Grand potential of free fermions on the Cairo pentagonal lattice with two types of bond at T = 1/2

The infinite Cairo pentagonal lattice has sites A to F in each cell (r₁,r₂). With a bare letter meaning cell 0, the bonds of type 1 are the translates of A–B, A–E(0,−1), B–C(1,0), B–D, B–F(0,−1), C–E, D–E and E–F(−1,0); those of type 2 are the translates of A–C and D–F. Spinless fermions hop with the one-particle matrix h, whose elements are −3 on type 1 and −1 on type 2, with site energies 1 measured from the chemical potential. With Boltzmann's constant 1, bound W = 1/2 − T ln 2 − Ω, where Ω is the grand potential per site.

Bounds are rounded outwards (lower ones down, upper ones up), and the gaps between them come from the printed numbers.

Over h's eigenvalues ε, Ω = ⟨ε⟩/2 − T⟨ln 2cosh(ε/2T)⟩. So W is the mean of g(x) = (1/2) ln cosh(√x) over the spectrum of x = h². As a sum of T ln(1 + x/ν²) over Matsubara frequencies ν, g has derivatives of alternating sign. The absolute entries of h map the site weights (3, 4, 3, 3, 4, 3) to (30, 40, 30, 30, 40, 30), at most 10 times as much, so x ≤ 100.

Summing the squares in a row of hᵏ gives the diagonal of h²ᵏ.
At A, C, D and F, h²: 2×3² + 2×1² = 20; h⁴: 20² + 6×9² + 2×6² + 2×3² + 2² = 980; h⁶: 2×147² + 58² + 40² + 6×27² + 6×18² + 8×9² = 55148.
At B and E, h²: 4×3² + 1² = 37; h⁴: 37² + 4×9² + 4×6² + 4×3² = 1873; h⁶: 4×147² + 109² + 8×27² + 8×18² + 4×9² = 107065; h⁸: 1873² + 4×675² + 4×510² + 4×126² + 4×102² + 8×81² + 8×54² + 8×27² = 6557797.

For k = 0, 1, …, the moments mₖ = ⟨xᵏ⟩ begin 1, 77/3, 3833/3, 217361/3, 13212617/3, 841003757/3, 55379784881/3. The means of (100 − x)xᵏ begin 223/3, 1289, 55313, 2841161, 160085981, 9573530273.

A Gauss, Radau or Lobatto rule replaces the spectrum by a few weighted nodes with the same moments up to order K, fixing none, one or both ends of x's range as nodes. The others are the roots of a polynomial that is orthogonal under the weight which vanishes at those ends. The rule integrates a Hermite interpolant of g, whose remainder has one sign, so rules with a node at 0 give lower bounds and the others upper bounds.
K = 1: Lobatto gives (223/300) g(0) + (77/300) g(100), so W ≥ 1.194.
   Gauss gives g(77/3), so W ≤ 2.187.
K = 2: Radau gives 0.4844 g(0) + 0.5156 g(3833/77), so W ≥ 1.640.
   Radau gives 0.8993 g(3867/223) + 0.1007 g(100) ≈ 1.561 + 0.469, so W ≤ 2.030.
K = 3: Lobatto gives 0.4429 g(0) + 0.526175 g(42.9116) + 0.03088 g(100) ≈ 0 + 1.5410 + 0.1437, so W ≥ 1.684.
   Gauss, from the roots of 2785x² − 178471x + 1022454, gives 0.6241 g(6.360) + 0.3759 g(57.72) ≈ 0.573 + 1.298, so W ≤ 1.871.
K = 4: Radau, from the roots of 56803x² − 5117411x + 94393240, gives 0.3774 g(0) + 0.3734 g(25.88) + 0.2492 g(64.21) ≈ 0 + 0.820 + 0.912, so W ≥ 1.732.
   Radau, from the roots of x² − 57.098x + 246.00, gives 0.5732 g(4.694) + 0.4140 g(52.40) + 0.01282 g(100) ≈ 0.426 + 1.355 + 0.060, so W ≤ 1.841.

Gaps are relative to the last row's midpoint, W ≈ 1.77, and some odd K are skipped.
K | W ≥ | W ≤ | gap/W
5 | 1.742 | 1.802 | 3.4%
6 | 1.754 | 1.793 | 2.2%
7 | 1.757 | 1.781 | 1.4%
8 | 1.763 | 1.778 | 0.85%
10 | 1.7675 | 1.7734 | 0.33%
12 | 1.7690 | 1.7717 | 0.15%
14 | 1.7696 | 1.7708 | 0.068%
16 | 1.76988 | 1.77038 | 0.028%
18 | 1.76998 | 1.77021 | 0.013%
20 | 1.770036 | 1.770133 | 0.0055%
These rules and 20 exact moments took 0.3 s. The high-temperature series begins with about 6.417 − 53.24 + 805.0 − 14855 ≈ −14097, with growing terms. At K = 8, knowing only x ≤ 200 gives W ≤ 1.780, and having no ceiling W ≤ 1.781, which multiply the gap by 1.1 and 1.2.

Now reverse the hopping's sign on the A–B bonds.
At A and D, h²: 2×3² + 2×1² = 20; h⁴: 20² + 6×9² + 2×6² + 2×3² + 2² = 980; h⁶: 2×147² + 58² + 40² + 4×36² + 6×27² + 2×18² + 8×9² = 59036.
At B and E, h²: 4×3² + 1² = 37; h⁴: 37² + 4×9² + 4×6² + 4×3² = 1873; h⁶: 4×147² + 109² + 4×36² + 8×27² + 4×18² + 4×9² = 110953.
At C and F, h²: 2×3² + 2×1² = 20; h⁴: 20² + 6×9² + 2×6² + 2×3² + 2² = 980; h⁶: 2×147² + 58² + 40² + 2×36² + 6×27² + 4×18² + 8×9² = 57092.
The moments become 1, 77/3, 3833/3, 227081/3, 14715977/3, 1005456437/3, …, first differing at m₃. With the same K for both models, it takes K = 7 to prove that this lowers Ω, by W ≥ 1.796 against the old bound, W ≤ 1.781.